Consistent marginals for the spin-1 Heisenberg bond-alternating chain with three-site exchange

Each cell n ∈ ℤ has spins aₙ and bₙ of length 1 (ħ = 1), and

H = Σₙ [aₙ·bₙ − bₙ·aₙ₊₁ + 0.25 ({aₙ·bₙ, bₙ·aₙ₊₁} + {bₙ·aₙ₊₁, aₙ₊₁·bₙ₊₁})],

where braces are an anticommutator. Bound the ground-state energy per cell, e, by requiring a cluster's density matrix to look translation invariant.

Gaps and percentages come from the printed, rounded numbers, unless stated otherwise.

On the consecutive sites b₁, a₂, b₂, a₃, b₃, a₄ (written b₁…a₄), sharing each term equally among its copies gives

K = (1/2) (a₂·b₂ + a₃·b₃) − (1/3) (b₁·a₂ + b₂·a₃ + b₃·a₄) + (1/8) ({a₂·b₂, b₂·a₃} + {a₃·b₃, b₃·a₄} + {b₁·a₂, a₂·b₂} + {b₂·a₃, a₃·b₃}),

whose translates add up to H. The lowest sectors of K begin at −3.309 for total spin 0 (15 multiplets), −3.534 for 1 (36) and −3.78163 for 2 (40). So e ≥ −3.78163 (bounds are verified and rounded outwards). Averaged over translations, the true state has the same reduced density matrix (marginal) on b₁…a₃ and b₂…a₄, and minimizing ⟨K⟩ under that condition raises the bound to −3.77168. To see what matters, each row below requires one more operator to have the same mean on all its copies in the cluster. Each was picked for its gain and simplicity, from up to 13 tried at that step.

operator | copies' means in the previous optimal density matrix | e ≥ | part of the full gain so far | lost if only this row is dropped (from unrounded values)
bₙ·aₙ₊₁ | 0.931, 0.886, 0.931 | −3.77578 | 59% | 39%
{bₙ·aₙ₊₂, aₙ₊₂·aₙ₊₁} (anticommutator) | 1.916, 1.946 | −3.77573 | 59% | 5%
{aₙ₊₁·bₙ, bₙ·aₙ₊₂} (anticommutator) | −1.990, −1.958 | −3.77551 | 62% | 13%
{bₙ·bₙ₊₁, bₙ₊₁·aₙ₊₂} (anticommutator) | −1.933, −1.955 | −3.77518 | 65% | 23%
{bₙ·aₙ₊₁, aₙ₊₁·aₙ₊₂} (anticommutator) | −1.956, −1.931 | −3.77385 | 78% | 23%
{bₙ·aₙ₊₂, aₙ₊₂·bₙ₊₁} (anticommutator) | −1.957, −1.976 | −3.77315 | 85% | 13%
{bₙ₊₁·bₙ, bₙ·aₙ₊₂} (anticommutator) | 1.883, 1.915 | −3.77260 | 91% | 5%

The multipliers of these conditions add terms that cancel between translates. Rounded, they give the certificate

K′ = 0.5 a₂·b₂ + 0.5 a₃·b₃ + 0.12 b₁·a₂ − 1.24 b₂·a₃ + 0.12 b₃·a₄ + 0.125 {a₂·b₂, b₂·a₃} + 0.125 {a₃·b₃, b₃·a₄} + 0.125 {b₁·a₂, a₂·b₂} + 0.125 {b₂·a₃, a₃·b₃} + 0.02 {b₁·a₃, a₃·a₂} − 0.02 {b₂·a₄, a₄·a₃} − 0.1 {a₂·b₁, b₁·a₃} + 0.1 {a₃·b₂, b₂·a₄} + 0.14 {b₁·b₂, b₂·a₃} − 0.14 {b₂·b₃, b₃·a₄} − 0.14 {b₁·a₂, a₂·a₃} + 0.14 {b₂·a₃, a₃·a₄} + 0.1 {b₁·a₃, a₃·b₂} − 0.1 {b₂·a₄, a₄·b₃} − 0.02 {b₂·b₁, b₁·a₃} + 0.02 {b₃·b₂, b₂·a₄}.

The lowest sectors of K′ begin at −3.710 for total spin 0, −3.696 for 1 and −3.77298 for 2. So e ≥ −3.77298. The last row's −3.77260 uses the multipliers before rounding, and the full −3.77168 uses all the conditions, in separate certificates.

Matrix-product states of bond dimension χ give e ≤ −3.485 (χ = 2), −3.653 (χ = 4), −3.672 (χ = 8), −3.683 (χ = 16) and −3.684 (χ = 32). The best product state found has −3.000, so the correlation energy is about 0.684. The table's three lower bounds impose no condition, equal means for the terms of H, and equal marginals. The gap from the third to −3.684 is given relative to the correlation energy.

best cluster tried of each length | states | no condition | terms of H | marginals | gap | time
a₁…a₃ | 243 | −3.859 | −3.854 | −3.851 | 24% | 0.09 s
b₁…a₄ | 729 | −3.78163 | −3.77577 | −3.77168 | 13% | 0.09 s
a₁…a₄ | 2187 | −3.797 | −3.765 | −3.764 | 12% | 0.4 s
a₁…b₄ | 6561 | −3.836 | −3.765 | −3.764 | 12% | 5 s

Hence −3.764 ≤ e ≤ −3.684. The lower bound comes from the marginals on a₁…a₄, by a separate certificate that is not printed. On a₁…b₄, operators outside H close 1% of the gap left at −3.765.

uncertified mean (a selection) | optimum on 6 spins | on 8 | trial state
aₙ·bₙ | −1.571 | −1.562 | −1.549
bₙ·aₙ₊₁ | 0.914 | 0.916 | 0.899
{aₙ·bₙ, bₙ·aₙ₊₁} | −2.575 | −2.568 | −2.473
{bₙ·aₙ₊₁, aₙ₊₁·bₙ₊₁} | −2.575 | −2.568 | −2.473
{bₙ·aₙ₊₂, aₙ₊₂·aₙ₊₁} | 1.910 | 1.907 | 1.667
{aₙ₊₁·bₙ, bₙ·aₙ₊₂} | −1.967 | −1.967 | −1.777
{bₙ·bₙ₊₁, bₙ₊₁·aₙ₊₂} | −1.941 | −1.942 | −1.733
{bₙ·aₙ₊₁, aₙ₊₁·aₙ₊₂} | −1.941 | −1.942 | −1.733

The optimum has entropy 2.33 bits on b₁…a₄ but 2.80 on b₁…a₃, a drop that no translation-invariant state can have. On a₁…b₄ the drop is 1.7 bits.

With coefficient g on O = {aₙ·bₙ, bₙ·aₙ₊₁} + {bₙ·aₙ₊₁, aₙ₊₁·bₙ₊₁}, equal marginals within a₁…a₄ and freshly optimized trial states with χ ≤ 16 give:

g | e ≥ | e ≤ | product state | gap | ⟨O⟩ at the optimum | in the trial state
0.125 | −3.126 | −3.070 | −2.500 | 9.8% | −5.047 | −4.843
0.25 | −3.764 | −3.683 | −3.000 | 12% | −5.137 | −4.943
0.375 | −4.408 | −4.304 | −3.500 | 13% | −5.173 | −4.982
0.5 | −5.056 | −4.928 | −4.000 | 14% | −5.191 | −5.001
0.75 | −6.356 | −6.181 | −5.000 | 15% | −5.208 | −5.019